Five electrons on a sphere around a monopole

Five electrons move on a continuous sphere of radius R = 0.2 bohr, pierced evenly by three flux quanta (all Landau levels, no Zeeman term). In units of R and ħ²/mR², and with kinetic momenta π, H = Σ½πᵢ² + ΣV over ten pairs, with V = 0.2/r along the chord r. E is the lowest level with S = 1/2, L = 7/2.

Bounds are rounded outwards (lower ones down, upper ones up). Gaps come from the printed numbers.

Shells l = 3/2, 5/2, 7/2, 9/2, … have energies 0.75, 3.25, 6.75, 11.25, … This symmetry first occurs in the configuration (3/2)⁵, and has 1, 6, 19, 7, 26, 40, 17, … multiplets at kinetic energies 3.75, 6.25, 8.75, 9.75, 11.25, 12.25, 13.75, … So r ≤ 2 gives E ≥ 3.75 + 10 × 0.1 = 4.75.

In Legendre polynomials 1/r = ΣPₖ and r = 4/3 − (4/5)P₁ − (4/21)P₂ − (4/45)P₃ − … By exchange symmetry and angular momentum J, that state and the first of some other symmetries have these numbers of pairs.
pair | J | ⟨1/r⟩ = ⟨P₀⟩ + ⟨P₁⟩ + … | ⟨r⟩ | S = 1/2, L = 7/2 | S = 1/2, L = 5/2 | S = 3/2, L = 3/2 | S = 1/2, L = 3/2
(3/2)², antisymmetric | 0 | 1 − 3/5 + 1/5 − 1/35 = 4/7 | 16/9 | 3/4 | 3/4 | 5/4 | 2
(3/2)², antisymmetric | 2 | 1 − 3/25 − 3/25 − 1/175 = 132/175 | 2288/1575 | 21/4 | 21/4 | 25/4 | 4
(3/2)², symmetric | 1 | 1 − 11/25 + 1/25 + 3/175 = 108/175 | 176/105 | 3/4 | 29/20 | 3/4 | 6/5
(3/2)², symmetric | 3 | 1 + 9/25 + 1/25 + 1/1225 = 1716/1225 | 2288/2205 | 13/4 | 51/20 | 7/4 | 14/5
For S = 1/2, L = 7/2, first order is 3.75 + 0.2 × (0.4286 + 3.9600 + 0.4629 + 4.5527), so E ≤ 5.631. Bazley's V ≥ Π(ΠV⁻¹Π)⁻¹Π, with Π projecting on this configuration, puts 1/⟨r⟩ for ⟨1/r⟩, giving 3.75 + 0.2 × (0.4219 + 3.6140 + 0.4474 + 3.1321) ≈ 5.273. The untouched levels start at 6.25, so E ≥ 5.273.

Projecting V + c on all products under a kinetic cut leaves the others above cut − 10c. For example 1/(V + 1.2) ≈ 0.724 − 0.0800P₁ − 0.0631P₂ − 0.0516P₃ − … Against Rayleigh–Ritz there, relative to the Coulomb shift 1.85:
cut | multiplets | c | lower | upper | gap | time
8.75 | 7 | 0.3 | 5.455 | 5.617 | 8.8% | 50 ms
9.75 | 26 | 0.4 | 5.492 | 5.610 | 6.4% | 0.14 s
12.25 | 59 | 0.6 | 5.508 | 5.609 | 5.5% | 0.21 s
14.75 | 122 | 0.9 | 5.531 | 5.606 | 4.1% | 0.51 s
18.25 | 353 | 1.2 | 5.544 | 5.604 | 3.2% | 2.7 s
At the last cut c = 0 would give 5.493. Altogether 5.544 ≤ E ≤ 5.604. In the trial state's main configurations, the projected (and trial) state has weight 0.994 (0.993) in (3/2)⁵, 0.004 (0.005) in (3/2)⁴(5/2) and 0.001 (0.001) in (3/2)³(5/2)², and its pairs average P₁ ≈ −0.042 (−0.044), P₂ ≈ −0.035 (−0.036) and P₃ ≈ −0.005 (−0.005).

The same method encloses those other symmetries' lowest levels.
symmetry | first in | first order | lowest level | against E
S = 1/2, L = 5/2 | (3/2)⁵ | 3.75 + 0.2 × (0.4286 + 3.9600 + 0.8949 + 3.5721) ≈ 5.521 | [5.442, 5.502] | 0.042 to 0.162 below
S = 3/2, L = 3/2 | (3/2)⁵ | 3.75 + 0.2 × (0.7143 + 4.7143 + 0.4629 + 2.4514) ≈ 5.419 | [5.369, 5.405] | 0.139 to 0.235 below
S = 1/2, L = 3/2 | (3/2)⁵ | 3.75 + 0.2 × (1.1429 + 3.0171 + 0.7406 + 3.9223) ≈ 5.515 | [5.432, 5.497] | 0.047 to 0.172 below